An expectation value from energy bounds for a hindered plane rotor

(a) A plane rotor has H = −d²/dθ² + V with V = −(1/2) cos θ − (1/4) cos 2θ, on 2π-periodic functions and in units of its rotational constant. E₀ is its lowest energy. Enclose ⟨cos θ⟩₀, the average in the eigenstate of energy E₀.
(b) As in (a), with V = −2 cos θ − (1/4) cos 2θ.
(c) As in (a), with V = −9 cos θ − (1/4) cos 2θ.

Bounds are rounded outwards (lower ones down, upper ones up). Gaps and percentages come from the rounded numbers as printed.

(a) The ground state has no node, so work among states even in θ. With c = cos θ ∈ [−1, 1], V = −c²/2 − c/2 + 1/4.

If H + λO ≥ e, then E₀ + λ⟨O⟩₀ ≥ e. With an upper bound on E₀, each sign of λ bounds ⟨O⟩₀ from one side. Here O = c. Take ψ = 1 + 9c/16 + 3c²/16, so that ψ′ = (−3c/8 − 9/16) sin θ. Averaging over the normalized measure, ⟨cⁿ⁺²⟩/⟨cⁿ⟩ = (n + 1)/(n + 2) and odd moments vanish, so ⟨c²⟩ = 1/2, ⟨c⁴⟩ = 3/8 and ⟨c⁶⟩ = 5/16. Then
  norm = ⟨9c⁴/256 + 27c³/128 + 177c²/256 + 9c/8 + 1⟩ = 27/2048 + 177/512 + 1 = 2783/2048
  kinetic = ⟨−9c⁴/64 − 27c³/64 − 45c²/256 + 27c/64 + 81/256⟩ = −27/512 − 45/512 + 81/256 = 45/256
  potential = ⟨−9c⁶/512 − 63c⁵/512 − 453c⁴/1024 − 219c³/256 − 911c²/1024 − 7c/32 + 1/4⟩ = −45/8192 − 1359/8192 − 911/2048 + 1/4 = −375/1024
and E₀ ≤ (45/256 − 375/1024)/(2783/2048) = −390/2783 < −0.1401. That decimal is used below.

For real W(θ), integrating ‖ψ′ + Wψ‖² by parts gives H = A†A + U, with A = d/dθ + W and U = V + W′ − W². As A†A ≥ 0, H ≥ inf U, and a number lies under U if the difference can be written with no negative term.

With λ = 1/16, V becomes −c²/2 − 7c/16 + 1/4. For W = (c/8 + 9/20) sin θ,
  W′ = c²/4 + 9c/20 − 1/8 and W² = −c⁴/64 − 9c³/80 − 299c²/1600 + 9c/80 + 81/400
  U = c⁴/64 + 9c³/80 − 101c²/1600 − c/10 − 31/400
  U + 11/80 = (c + 1)[(c − 2/3)²(c/64 + 4919/52800) + (27/1100)(c − 47/54)²] ≥ 0
so H + (1/16)O ≥ −11/80 > −0.138. Hence ⟨O⟩₀ ≥ (−11/80 + 0.1401)/(1/16) = 26/625 > 0.041.

With λ = −1/5, V becomes −c²/2 − 7c/10 + 1/4. For W = (7/10) sin θ,
  W′ = 7c/10 and W² = 49/100 − 49c²/100
  U = −c²/100 − 6/25
  U + 1/4 = 1/100 − c²/100 = (1/100)(1 − c²) ≥ 0
so H − (1/5)O ≥ −1/4 = −0.25. Hence ⟨O⟩₀ ≤ (−1/4 + 0.1401)/(−1/5) = 1099/2000 < 0.550.

So 0.041 ≤ ⟨cos θ⟩₀ ≤ 0.550, a gap of 87% of the observable's standard deviation (0.588). Numerically (uncertified) ⟨cos θ⟩₀ ≈ 0.4751. On the same scale the lower bound misses it by 74%, and the upper by 13%.

(b) With c = cos θ ∈ [−1, 1], V = −c²/2 − 2c + 1/4.

Take ψ = 1 + 3c/2 + 3c²/4, so that ψ′ = (−3c/2 − 3/2) sin θ. Averaging over the normalized measure, ⟨cⁿ⁺²⟩/⟨cⁿ⟩ = (n + 1)/(n + 2) and odd moments vanish, so ⟨c²⟩ = 1/2, ⟨c⁴⟩ = 3/8 and ⟨c⁶⟩ = 5/16. Then
  norm = ⟨9c⁴/16 + 9c³/4 + 15c²/4 + 3c + 1⟩ = 27/128 + 15/8 + 1 = 395/128
  kinetic = ⟨−9c⁴/4 − 9c³/2 + 9c/2 + 9/4⟩ = −27/32 + 9/4 = 45/32
  potential = ⟨−9c⁶/32 − 9c⁵/4 − 399c⁴/64 − 135c³/16 − 89c²/16 − 5c/4 + 1/4⟩ = −45/512 − 1197/512 − 89/32 + 1/4 = −1269/256
and E₀ ≤ (45/32 − 1269/256)/(395/128) = −909/790 < −1.1506. That decimal is used below.

With λ = 1/2, V becomes −c²/2 − 3c/2 + 1/4. For W = (21/20 − c/10) sin θ,
  W′ = −c²/5 + 21c/20 + 1/10 and W² = −c⁴/100 + 21c³/100 − 437c²/400 − 21c/100 + 441/400
  U = c⁴/100 − 21c³/100 + 157c²/400 − 6c/25 − 301/400
  U + 4/5 = (1 − c)(c − 1/2)²(19/100 − c/100) ≥ 0
so H + (1/2)O ≥ −4/5 = −0.8. Hence ⟨O⟩₀ ≥ (−4/5 + 1.1506)/(1/2) = 1753/2500 > 0.701.

With λ = −1, V becomes −c²/2 − 3c + 1/4. For W = (38/25 − 6c/25) sin θ,
  W′ = −12c²/25 + 38c/25 + 6/25 and W² = −36c⁴/625 + 456c³/625 − 1408c²/625 − 456c/625 + 1444/625
  U = 36c⁴/625 − 456c³/625 + 1591c²/1250 − 469c/625 − 4551/2500
  U + 197/100 = (1 − c)[(c − 1/2)²(1487/2500 − 36c/625) + (49/2500)(c + 3/14)²] ≥ 0
so H − O ≥ −197/100 = −1.97. Hence ⟨O⟩₀ ≤ (−197/100 + 1.1506)/(−1) = 4097/5000 < 0.820.

So 0.701 ≤ ⟨cos θ⟩₀ ≤ 0.820, a gap of 39% of the observable's standard deviation (0.305). Numerically (uncertified) ⟨cos θ⟩₀ ≈ 0.7684. On the same scale the lower bound misses it by 22%, and the upper by 17%.

(c) With c = cos θ ∈ [−1, 1], V = −c²/2 − 9c + 1/4.

Take ψ = 1 + 4c + 3c², so that ψ′ = (−6c − 4) sin θ. Averaging over the normalized measure, ⟨cⁿ⁺²⟩/⟨cⁿ⟩ = (n + 1)/(n + 2) and odd moments vanish, so ⟨c²⟩ = 1/2, ⟨c⁴⟩ = 3/8 and ⟨c⁶⟩ = 5/16. Then
  norm = ⟨9c⁴ + 24c³ + 22c² + 8c + 1⟩ = 27/8 + 11 + 1 = 123/8
  kinetic = ⟨−36c⁴ − 48c³ + 20c² + 48c + 16⟩ = −27/2 + 10 + 16 = 25/2
  potential = ⟨−9c⁶/2 − 93c⁵ − 899c⁴/4 − 196c³ − 67c² − 7c + 1/4⟩ = −45/32 − 2697/32 − 67/2 + 1/4 = −1903/16
and E₀ ≤ (25/2 − 1903/16)/(123/8) = −1703/246 < −6.92. That decimal is used below.

With λ = 5, V becomes −c²/2 − 4c + 1/4. For W = (7/4 − 7c/24) sin θ,
  W′ = −7c²/12 + 7c/4 + 7/24 and W² = −49c⁴/576 + 49c³/48 − 1715c²/576 − 49c/48 + 49/16
  U = 49c⁴/576 − 49c³/48 + 1091c²/576 − 59c/48 − 121/48
  U + 67/24 = (1 − c)[(529/624)(c − 13/23)² + c²(659/7488 − 49c/576)] ≥ 0
so H + 5O ≥ −67/24 > −2.792. Hence ⟨O⟩₀ ≥ (−67/24 + 6.92)/5 = 2477/3000 > 0.825.

With λ = −11, V becomes −c²/2 − 20c + 1/4. For W = (19/6) sin θ,
  W′ = 19c/6 and W² = 361/36 − 361c²/36
  U = 343c²/36 − 101c/6 − 88/9
  U + 517/30 = 343c²/36 − 101c/6 + 671/90 = (343/36)(c − 303/343)² + 1261/61740 ≥ 0
so H − 11O ≥ −517/30 > −17.234. Hence ⟨O⟩₀ ≤ (−517/30 + 6.92)/(−11) = 1547/1650 < 0.938.

So 0.825 ≤ ⟨cos θ⟩₀ ≤ 0.938, a gap of 73% of the observable's standard deviation (0.154). Numerically (uncertified) ⟨cos θ⟩₀ ≈ 0.8863. On the same scale the lower bound misses it by 40%, and the upper by 34%.